Relaxation rate of a facilitated spin chain with a softened constraint

In equilibrium the sites of an infinite chain independently hold 0 or 1, with probabilities 1/2 and 1/2. Site i is redrawn at rate 1 if all of {i + 1, i + 2} are 1, and at rate 1/100 otherwise. Bound the generator's gap Δ.

All bounds are rounded outwards (lower ones down, upper ones up). The percentage width comes from the printed bounds, as does the percentage after “at least”, which is rounded down.

Minus the generator is H = Σhᵢ, where hᵢ = g(1 − average over site i), and the rate g depends on the context, which is written with a dot for that site. Comparison with independent sites gives Δ ≥ 1/100.

On 2 free sites (in parentheses) between fixed ones, the nonzero blocks of H are
(00,01,10,11)00 (and 1 more with this spectrum): [[2,−1,−1,0], [−1,2,0,−1], [−1,0,2,−1], [0,−1,−1,2]]/200, eigenvalues 0, 1/100 (×2), 1/50
(00,01,10,11)10: [[2,−1,−1,0], [−1,101,0,−100], [−1,0,2,−1], [0,−100,−1,101]]/200, characteristic polynomial x(100x − 1)(20000x² − 20400x + 301), eigenvalues 0, 1/100, 0.0150, 1.01
(00,01,10,11)11: [[101,−100,−1,0], [−100,200,0,−100], [−1,0,101,−100], [0,−100,−100,200]]/200, characteristic polynomial x(x − 1)(200x² − 402x + 103), eigenvalues 0, 0.301, 1, 1.71

On 3 free sites, the slowest blocks of H are
(000,001,010,011,100,101,110,111)00 (and 1 more with this spectrum): [[3,−1,−1,0,−1,0,0,0], [−1,3,0,−1,0,−1,0,0], [−1,0,3,−1,0,0,−1,0], [0,−1,−1,102,0,0,0,−100], [−1,0,0,0,3,−1,−1,0], [0,−1,0,0,−1,3,0,−1], [0,0,−1,0,−1,0,3,−1], [0,0,0,−100,0,−1,−1,102]]/200, eigenvalues 0, 1/100 (×2), 0.0129, 1/50 (×2), 0.0270, …
(000,001,010,011,100,101,110,111)10: [[3,−1,−1,0,−1,0,0,0], [−1,102,0,−100,0,−1,0,0], [−1,0,3,−1,0,0,−1,0], [0,−100,−1,201,0,0,0,−100], [−1,0,0,0,3,−1,−1,0], [0,−1,0,0,−1,102,0,−100], [0,0,−1,0,−1,0,3,−1], [0,0,0,−100,0,−100,−1,201]]/200, eigenvalues 0, 1/100, 0.0149, 0.0150, 0.0250, …

Upper bounds. A test function Σₓe^(ikx)uₓ gives Δ ≤ f/S, its Dirichlet form over its variance, per site. Below, [w] is 1 where the string w occurs and 0 elsewhere. For u = [00000] at k = 0, f sums probability × rate × |change|² over one direction of each move that contributes: 0000(1→0)0000 1/512 × 1/200 × 25; 0000(1→0)0001 1/512 × 1/200 × 16; 0000(1→0)001 1/256 × 1/200 × 9; 0000(1→0)01 1/128 × 1/200 × 4; 0000(1→0)10 1/128 × 1/200 × 1; 0000(1→0)11 1/128 × 1/2 × 1; 1000(1→0)0000 1/512 × 1/200 × 16; 1000(1→0)0001 1/512 × 1/200 × 9; 1000(1→0)001 1/256 × 1/200 × 4; 1000(1→0)01 1/128 × 1/200 × 1; 100(1→0)0000 1/256 × 1/200 × 9; 100(1→0)0001 1/256 × 1/200 × 4; 100(1→0)001 1/128 × 1/200 × 1; 10(1→0)0000 1/128 × 1/200 × 4; 10(1→0)0001 1/128 × 1/200 × 1; 1(1→0)0000 1/64 × 1/200 × 1. S is the Fourier sum of the covariances at all distances. The best few distinct bounds from each length of string, with k the best multiple of π/2 or π/3 for each u:
u | mean | covariance at distance 0, 1, … | k | S | f | Δ ≤
[0] | 1/2 | 1/4 | 0 | 1/4 | 103/1600 | 103/400
[00] | 1/4 | 3/16, 1/16 | 0 | 5/16 | 111/3200 | 0.111
[01] | 1/4 | 3/16, −1/16 | π | 5/16 | 507/3200 | 0.507
[000] | 1/8 | 7/64, 3/64, 1/64 | 0 | 15/64 | 121/6400 | 0.0807
[010] | 1/8 | 7/64, −1/64, 1/64 | π | 11/64 | 113/6400 | 0.103
[0000] | 1/16 | 15/256, 7/256, 3/256, 1/256 | 0 | 37/256 | 33/3200 | 66/925
[00000] | 1/32 | 31/1024, 15/1024, 7/1024, 3/1024, … | 0 | 83/1024 | 287/51200 | 0.0692
[000000] | 1/64 | 63/4096, 31/4096, 15/4096, 7/4096, … | 0 | 177/4096 | 0.00303 | 0.0702
Optimizing u on 2, 3, 7, 9 sites (2, 4, 64, 256 parameters, 0.6 s) gives Δ ≤ 0.108, 0.0761, 0.0358, 0.0319.

Lower bounds. Let εₘ be the least nonzero level of m consecutive terms with the worst fixed boundary. Terms more than 2 apart commute, so their products are ≥ 0, and ‖h‖ ≤ 1. Squaring the block and adding its translates, as Knabe did, then gives Δ ≥ (mεₘ − 2²)/(m − 2), which no length below makes positive. More flexibly, a semidefinite program makes Σᵢⱼhᵢhⱼ/(m − |i − j|) − γΣhᵢ/m + Y⊗1 − 1⊗Y ≥ 0 on the block, where Y acts on the excited states of m − 1 terms, within each class of strings that they connect. Over all translates Y cancels and only distant products are missing, so H² ≥ γH and Δ ≥ γ.
m | largest matrix | εₘ ≥ | that boundary | unknowns in Y | γ | seconds
3 | 8 | 1/100 | …00 | 24 | fails (≈ −0.54) | 0.01
4 | 16 | 1/100 | …00 | 112 | fails (≈ −0.16) | 0.02
5 | 32 | 1/100 | …00 | 480 | fails (≈ −0.025) | 0.07
6 | 64 | 1/100 | …00 | 1984 | 0.00271 | 3
7 | 128 | 0.0099999 | …00 | 8064 | 0.0154 | 84
8 | 256 | 0.0099999 | …00 | – | not run | 0.2

What mattered at m = 6. Each version of that inequality is limited by a worst block state (uncertified), whose products at distance 0, 1, … add up to about the best γ, in units of its energy. With Y = 0 it has ≈0, 35, 10, 37, 8, 10% of its energy on successive terms, whereas Y forces equal shares.
version | % of its energy in the leading contexts | products by distance | γ
Y = 0 | ·11: 81, ·10: 9, ·00: 7, ·01: 3 | 0.817, −0.321, −0.793, 0.101, 0.045, ≈0 | none
no products beyond distance 2 | ·11: 61, ·10: 21, ·00: 12, ·01: 6 | 0.614, −0.249, −0.535 | none
full | ·11: 48, ·10: 25, ·00: 19, ·01: 8 | 0.4834, −0.2123, −0.3528, 0.0592, 0.0196, 0.0056 | 0.00271

So 0.0154 ≤ Δ ≤ 0.0319, a width of 52% of the upper bound. The level ε₈ ≤ 0.0100001, with ≈0, ≈0, ≈0, ≈0, ≈0, ≈0, 40, 60% of its energy on successive terms (averaged over its degenerate states), lies at least 35% below Δ: the ends put it inside the bulk gap.